Building the Kantorovich potential of four electrons on 11 sites of a square lattice

A finite lattice model has four electrons, at most one per site. The sites are A (1,0), B (2,0), C (0,1), D (1,1), E (2,1), F (0,2), G (1,2), H (2,2), J (0,3), K (1,3), L (2,3):

    A B
  C D E
  F G H
  J K L

The Coulomb pair energy 36/r is rounded to w = 36, 25, 18, 16, 13, 12, 11, 10 at squared distances r² = 1, 2, 4, 5, 8, 9, 10, 13. The mean occupations are ρ = A 0.2, B 0.2, C 0.4, D 0.4, E 0.2, F 0.9, G 0.4, H 0.3, J 0.4, K 0.4, L 0.2. A plan is a mixture of configurations (lists of occupied sites) with these means, and V is the least mean repulsion of any plan. No quantum state with these occupations has less.

The pair energies are
   B  C  D  E  F  G  H  J  K  L
A 36 25 36 25 16 18 16 11 12 11
B    16 25 36 13 16 18 10 11 12
C       36 18 36 25 16 18 16 13
D          36 25 36 25 16 18 16
E             16 25 36 13 16 18
F                36 18 36 25 16
G                   36 25 36 25
H                      16 25 36
J                         36 18
K                            36

Given any potential u on the sites, call a configuration's repulsion minus its sum of u its net energy. If c is the lowest of the 330 net energies, averaging gives V ≥ c + Σ u_i ρ_i. Start from the Hartree potential Σ_{j≠i} w_ij ρ_j, rounded: u = A 74, B 65, C 90, D 95, E 84, F 81, G 109, H 85, J 86, K 87, L 77. The lowest is CEGJ, with c = 124 − 90 − 84 − 109 − 86 = −245, so V ≥ −245 + 345.2 = 100.2.

If every lowest configuration has at most k electrons in a set S, but ρ(S) > k, raising u on S by δ gains δ(ρ(S) − k), until a fuller configuration ties. Each step scans many sets for an S with a large gain. It lists the configurations that are lowest, then one that ties with them soonest and its present net energy. A site written twice counts double, and is raised by 2δ.
1. S = F has ρ = 0.9 but gets none from CEGJ. AFGL has 1 there, at 122 − 74 − 81 − 109 − 77 = −219, so δ = 26. Now u = (74, 65, 90, 95, 84, 107, 109, 85, 86, 87, 77), c = −245, V ≥ 123.6.
2. S = BCDF has ρ = 1.9 but gets 1 from AFGL, CEGJ. BDFK has 3 there, at 117 − 65 − 95 − 107 − 87 = −237, so δ = 8/2 = 4. Now u = (74, 69, 94, 99, 84, 111, 109, 85, 86, 87, 77), c = −249, V ≥ 127.2.
3. S = FHJ has ρ = 1.6 but gets 1 from AFGL, BDFK, BDFL, CEFK, CEFL, CEGJ. DFHJ has 3 there, at 136 − 99 − 111 − 85 − 86 = −245, so δ = 4/2 = 2. Now u = (74, 69, 94, 99, 84, 113, 109, 87, 88, 87, 77), c = −251, V ≥ 128.4.
4. S = FGJK has ρ = 2.1 but gets at most 2 from AFGL, BDFK, BDFL, CEFK, CEFL, CEGJ, DFHJ. BFGJ has 3 there, at 136 − 69 − 113 − 109 − 88 = −243, so δ = 8. Now u = (74, 69, 94, 99, 84, 121, 117, 87, 96, 95, 77), c = −267, V ≥ 129.2.
5. S = CDFG has ρ = 2.1 but gets 2 from AFGL, BDFK, BFGJ, CEFK, CEGJ, DFHJ, EFGJ. CEFG has 3 there, at 156 − 94 − 84 − 121 − 117 = −260, so δ = 7. Now u = (74, 69, 101, 106, 84, 128, 124, 87, 96, 95, 77), c = −281, V ≥ 129.9.
6. S = GHK has ρ = 1.1 but gets 1 from AFGL, BDFK, BFGJ, CEFG, CEFK, CEGJ, DFGL, DFHJ, EFGJ. DFHK has 2 there, at 136 − 106 − 128 − 87 − 95 = −280, so δ = 1. Now u = (74, 69, 101, 106, 84, 128, 125, 88, 96, 96, 77), c = −282, V ≥ 130.
7. S = ABCH has ρ = 1.1 but gets at most 1 from AFGL, BDFK, BFGJ, CEFG, CEFK, CEGJ, DFGL, DFHJ, DFHK, EFGJ. BCFG has 2 there, at 142 − 69 − 101 − 128 − 125 = −281, so δ = 1. Now u = (75, 70, 102, 106, 84, 128, 125, 89, 96, 96, 77), c = −283, V ≥ 130.1.
8. S = ACDFGJK has ρ = 3.1 but gets 3 from AFGL, BCFG, BCGJ, BDFK, BFGJ, CEFG, CEFK, CEGJ, DFHJ, DFHK. AFGJ has 4 there, at 142 − 75 − 128 − 125 − 96 = −282, so δ = 1. Now u = (76, 70, 103, 107, 84, 129, 126, 89, 97, 97, 77), c = −286, V ≥ 130.2.
9. S = CDFGJKL has ρ = 3.1 but gets 3 from AFGJ, AFGL, BCFG, BCGJ, BDFK, BFGJ, CEFG, CEFK, CEGJ, DFHJ, DFHK. DFGJ has 4 there, at 174 − 107 − 129 − 126 − 97 = −285, so δ = 1. Now u = (76, 70, 104, 108, 84, 130, 127, 89, 98, 98, 78), c = −289, V ≥ 130.3.
10. S = ABCCDFFGHJJKKLL has ρ = 6.1 but gets at most 6 from AFGJ, AFGL, BCFG, BCGJ, BDFK, BFGJ, CEFG, CEFK, CEGJ, DFGJ, DFGL, DFHJ, DFHK. CFGL has 7 there, at 151 − 104 − 130 − 127 − 78 = −288, so δ = 1. Now u = (77, 71, 106, 109, 84, 132, 128, 90, 100, 100, 80), c = −295, V ≥ 130.4.

The lowest configurations can now be mixed into ρ, and such a plan attains the bound:
probability | configuration | repulsion | sum of u
0.2 | CEFK | 18 + 36 + 16 + 16 + 16 + 25 = 127 | 422
0.2 | DFHJ | 25 + 25 + 16 + 18 + 36 + 16 = 136 | 431
0.1 | AFGJ | 16 + 18 + 11 + 36 + 36 + 25 = 142 | 437
0.1 | AFGL | 16 + 18 + 11 + 36 + 16 + 25 = 122 | 417
0.1 | BCGJ | 16 + 16 + 10 + 25 + 18 + 25 = 110 | 405
0.1 | BDFK | 25 + 13 + 11 + 25 + 18 + 25 = 117 | 412
0.1 | CFGL | 36 + 25 + 13 + 36 + 16 + 25 = 151 | 446
0.1 | DFHK | 25 + 25 + 18 + 18 + 25 + 25 = 136 | 431
Hence V = 0.2·127 + 0.2·136 + 0.1·142 + 0.1·122 + 0.1·110 + 0.1·117 + 0.1·151 + 0.1·136 = 130.4, which is 41.96 below the mean field, Σ_{i<j} w_ij ρ_i ρ_j = 172.36. Relative to that 41.96, the gap was 72% initially, 7.6% after step 2, 1.2% after step 5, 0.48% after step 8 and 0.24% after step 9.

Since c doesn't depend on ρ, the same u is a tangent bound for every other density:
charge moved | tangent bound | exact | an optimal plan
0.1 from K to H | 130.4 − 0.1·10 = 129.4 | 129.4 | 0.3 DFHJ + 0.2 AFGL + 0.2 CEFK + 0.1 BCFG + 0.1 BCGJ + 0.1 DFHK
0.2 from D to J | 130.4 − 0.2·9 = 128.6 | 130.3 | 0.2 BFGJ + 0.2 CEFK + 0.1 AFGJ + 0.1 AFHK + 0.1 CFHK + 0.1 CGJL + 0.1 DFHJ + 0.1 DFJL
0.3 from C to A | 130.4 − 0.3·29 = 121.7 | 123.8 | 0.2 AFGL + 0.2 BDFK + 0.2 DFHJ + 0.1 AEFK + 0.1 AFGJ + 0.1 AFHK + 0.1 CEGJ
0.3 from H to D | 130.4 + 0.3·19 = 136.1 | 138.4 | 0.2 BDFK + 0.2 CEFG + 0.2 DFJL + 0.1 ACGJ + 0.1 ADFK + 0.1 CDFK + 0.1 DFGJ